Quantum free energy of scalar vibrations on the close-packed triangular bilayer at T = 1/2

The infinite close-packed triangular bilayer has sites A and B in each cell (r₁,r₂). The bonds are A–A(1,0), A–A(0,1), A–A(1,−1), A–B, A–B(−1,0), A–B(0,−1), B–B(1,0), B–B(0,1), B–B(1,−1) and their translates, where a bare letter means cell 0. Each site has one displacement u, with mass 1. Bonds have energy ½κ(u − u′)², with κ = 1 on every bond. With ħ and Boltzmann's constant 1, bound W, the excess of the quantum over the classical free energy per mode.

Bounds are rounded outwards (lower ones down, upper ones up), and the gaps between them come from the printed numbers.

W is the mean of g = T ln(sinh y/y), y = √x, over the eigenvalues x = ω² of D, the matrix of force constants. As a sum of T ln(1 + x/ν²) over Matsubara frequencies ν, g(x) has derivatives of alternating sign. The largest absolute row sum of D is 18, so x ≤ 18.

Summing the squares in a row of Dᵏ gives the diagonal of D²ᵏ.
D²: 9² + 9×1² = 90; D⁴: 90² + 6×15² + 3×14² + 3×4² + 12×2² + 6×1² = 10140; D⁶: 942² + 6×192² + 3×170² + 3×88² + 6×42² + 6×38² + 6×18² + 6×9² + 3×6² + 18×3² + 6×1² = 1240434.

For k = 0, 1, …, the moments mₖ = ⟨xᵏ⟩ begin 1, 9, 90, 942, 10140, 111324, 1240434, 13982544. The means of (18 − x)xᵏ begin 9, 72, 678, 6816, 71196, 763398.

A Gauss, Radau or Lobatto rule replaces the spectrum by a few weighted nodes with the same moments up to order K, fixing none, one or both ends of x's range as nodes. The others are the roots of a polynomial that is orthogonal under the weight which vanishes at those ends. The rule integrates a Hermite interpolant of g, whose remainder has one sign, so rules with a node at 0 give lower bounds and the others upper bounds.
K = 1: Lobatto gives (1/2) g(0) + (1/2) g(18), so W ≥ 0.526.
   Gauss gives g(9), so W ≤ 0.603.
K = 2: Radau gives (1/10) g(0) + (9/10) g(10), so W ≥ 0.5922.
   Radau gives (9/10) g(8) + (1/10) g(18) ≈ 0.49143 + 0.10521, so W ≤ 0.5967.
K = 3: Lobatto gives (17/226) g(0) + 0.890798 g(113/12) + (7/206) g(18) ≈ 0 + 0.557688 + 0.035749, so W ≥ 0.59343.
   Gauss, from the roots of 3x² − 44x + 126, gives 0.25718 g((22 − √106)/3) + 0.742821 g((22 + √106)/3) ≈ 0.074833 + 0.519350, so W ≤ 0.59419.
K = 4: Radau, from the roots of 21x² − 360x + 1402, gives (26/701) g(0) + 0.33734 g(5.9815) + 0.625571 g(11.1613) ≈ 0 + 0.143486 + 0.450482, so W ≥ 0.59396.
   Radau, from the roots of 51x² − 696x + 1726, gives 0.2045398 g(3.257381) + 0.7863725 g(10.38968) + (26/2861) g(18) ≈ 0.05050 + 0.53401 + 0.00956, so W ≤ 0.59407.
K = 5: Lobatto, from the roots of 863x² − 14024x + 50362, gives 0.03160 g(0) + 0.2835047 g(5.357278) + 0.6820000 g(10.89301) + 0.0028974 g(18) ≈ 0 + 0.1094886 + 0.4814539 + 0.0030482, so W ≥ 0.593990.
   Gauss, from the roots of 13x³ − 271x² + 1574x − 2022, gives 0.0976331 g(1.78766) + 0.393063 g(7.57996) + 0.50930410 g(11.478533) ≈ 0.0137647 + 0.2050221 + 0.3752223, so W ≤ 0.594010.

Gaps are relative to the last row's midpoint, W ≈ 0.594.
K | W ≥ | W ≤ | gap/W
6 | 0.5940035 | 0.5940064 | 0.00049%
7 | 0.59400417 | 0.59400470 | 8.9×10⁻⁵%
These rules and 20 exact moments took 0.05 s. The Wigner–Kirkwood series begins 3/4 − 1/4 + 157/945 − 169/1260 ≈ 0.5320. Over a range of T, K = 7 gives:
T | W ≥ | W ≤
2 | 0.183748 | 0.183749
1 | 0.348082 | 0.348083
1/2 | 0.594004 | 0.594005
1/4 | 0.860271 | 0.860330
1/8 | 1.07722 | 1.07778

The derivatives of √x and ln x alternate too, so the K = 7 rules put the zero-point energy per mode at 1.4644 ≤ ⟨ω⟩/2 ≤ 1.4683. For the classical free energy T⟨ln(ω/T)⟩ they give only the upper bound 0.8689, since the lower rule has a node at ω = 0.